Mean-field theory and entanglement in the XYZ model on a square

Each site has a spin ½ with Pauli matrices X, Y, Z, and a string is a product of these. Is the lowest energy of a product of single-site states also a lower bound on the lowest eigenvalue E₀?
  H = 3X₁X₂ + 3X₁X₄ + 3X₂X₃ + 3X₃X₄ + 3Y₁Y₂ + 3Y₁Y₄ + 3Y₂Y₃ + 3Y₃Y₄ + 4Z₁Z₂ + 4Z₁Z₄ + 4Z₂Z₃ + 4Z₃Z₄

Bounds are rounded outwards (lower ones down, upper ones up). Percentages come from the rounded numbers as printed.

Such a product, with Bloch vectors (xᵢ, yᵢ, zᵢ), has the energy E = 3x₁x₂ + 3x₁x₄ + 3x₂x₃ + 3x₃x₄ + 3y₁y₂ + 3y₁y₄ + 3y₂y₃ + 3y₃y₄ + 4z₁z₂ + 4z₁z₄ + 4z₂z₃ + 4z₃z₄. Each vector has length at most 1, so with one Lagrange multiplier for each site,
  L = 8(x₁² + y₁² + z₁²) + 8(x₂² + y₂² + z₂²) + 8(x₃² + y₃² + z₃²) + 8(x₄² + y₄² + z₄²) ≤ 32,
and completing the squares gives
  2E + L = 2(2z₁ + z₂ + z₄)² + 2(z₂ + 2z₃ + z₄)² + 4(z₂ − z₄)² + (1/8)(8x₁ + 3x₂ + 3x₄)² + (1/8)(3x₂ + 8x₃ + 3x₄)² + (1/92)(23x₂ − 9x₄)² + (112/23)x₄² + (1/8)(8y₁ + 3y₂ + 3y₄)² + (1/8)(3y₂ + 8y₃ + 3y₄)² + (1/92)(23y₂ − 9y₄)² + (112/23)y₄².
So every product of single-site states, and every mixture of them, has E ≥ −16.

Now allow entanglement, and start from the state with Z₂Z₃ = Y₂Y₃ = Z₁Z₄ = Y₁Y₄ = −1. With c = cos θ and s = sin θ, U = exp(iθG/2) has U†PU = cP + i·sPG if P anticommutes with G. Apply U in turn for
  G = Y₂X₃Z₄, c₁ = 4/5, s₁ = −3/5
  G = Z₂X₃Y₄, c₂ = 4/5, s₂ = 3/5
  G = Y₁X₃Z₄, c₃ = 12/13, s₃ = 5/13
Only products of the fixed strings have nonzero means in the starting state, so ⟨X₁X₂⟩ = ⟨X₃X₄⟩ = s₁s₂c₃ − c₁s₃ = −16/25, ⟨X₁X₄⟩ = ⟨X₂X₃⟩ = −c₁c₂ = −16/25, ⟨Y₁Y₂⟩ = ⟨Y₃Y₄⟩ = −s₂ = −3/5, ⟨Y₁Y₄⟩ = ⟨Y₂Y₃⟩ = −c₁c₃ − s₁s₂s₃ = −3/5, ⟨Z₁Z₂⟩ = ⟨Z₃Z₄⟩ = s₁c₃ − c₁s₂s₃ = −48/65, ⟨Z₁Z₄⟩ = ⟨Z₂Z₃⟩ = −c₂c₃ = −48/65. This gives ⟨H⟩ = 3·(−16/25) + 3·(−16/25) + 3·(−16/25) + 3·(−16/25) + 3·(−3/5) + 3·(−3/5) + 3·(−3/5) + 3·(−3/5) + 4·(−48/65) + 4·(−48/65) + 4·(−48/65) + 4·(−48/65) = −8676/325 ≤ −26.6953. That is 67% deeper than the bound on products. So mean-field theory gives no lower bound, and every ground state is entangled.

On any set of mutually anticommuting strings P, Σ⟨P⟩² ≤ 1, because the operator Σ⟨P⟩P has the mean Σ⟨P⟩² and squares to that same number. These inequalities can be added with weights. The weighted sets
  3 × {X₂X₃, Z₁Z₂}
  1 × {X₁X₂, Z₂Z₃}
  3 × {Y₁Y₂, Z₂Z₃}
  2 × {X₁X₂, Y₂Y₃}
  1 × {Y₂Y₃, Z₁Z₂}
  3 × {X₃X₄, Z₁Z₄}
  1 × {X₁X₄, Z₃Z₄}
  3 × {Y₁Y₄, Z₃Z₄}
  2 × {X₁X₄, Y₃Y₄}
  1 × {Y₃Y₄, Z₁Z₄}
add up to 3⟨X₁X₂⟩² + 3⟨X₁X₄⟩² + 3⟨X₂X₃⟩² + 3⟨X₃X₄⟩² + 3⟨Y₁Y₂⟩² + 3⟨Y₁Y₄⟩² + 3⟨Y₂Y₃⟩² + 3⟨Y₃Y₄⟩² + 4⟨Z₁Z₂⟩² + 4⟨Z₁Z₄⟩² + 4⟨Z₂Z₃⟩² + 4⟨Z₃Z₄⟩² ≤ 20. By Cauchy–Schwarz, with each squared coupling divided by its coefficient in that sum,
  ⟨H⟩² ≤ 20·(9/3 + 9/3 + 9/3 + 9/3 + 9/3 + 9/3 + 9/3 + 9/3 + 16/4 + 16/4 + 16/4 + 16/4) = 800,
so all states have ⟨H⟩ ≥ −20√2 ≥ −28.2843.

Hence −28.2843 ≤ E₀ ≤ −26.6953, a gap of 6.0% of the trial energy's depth below the spectrum's mean (at 0). Numerically (uncertified) E₀ ≈ −26.7617, so the lower bound has 96% of the slack.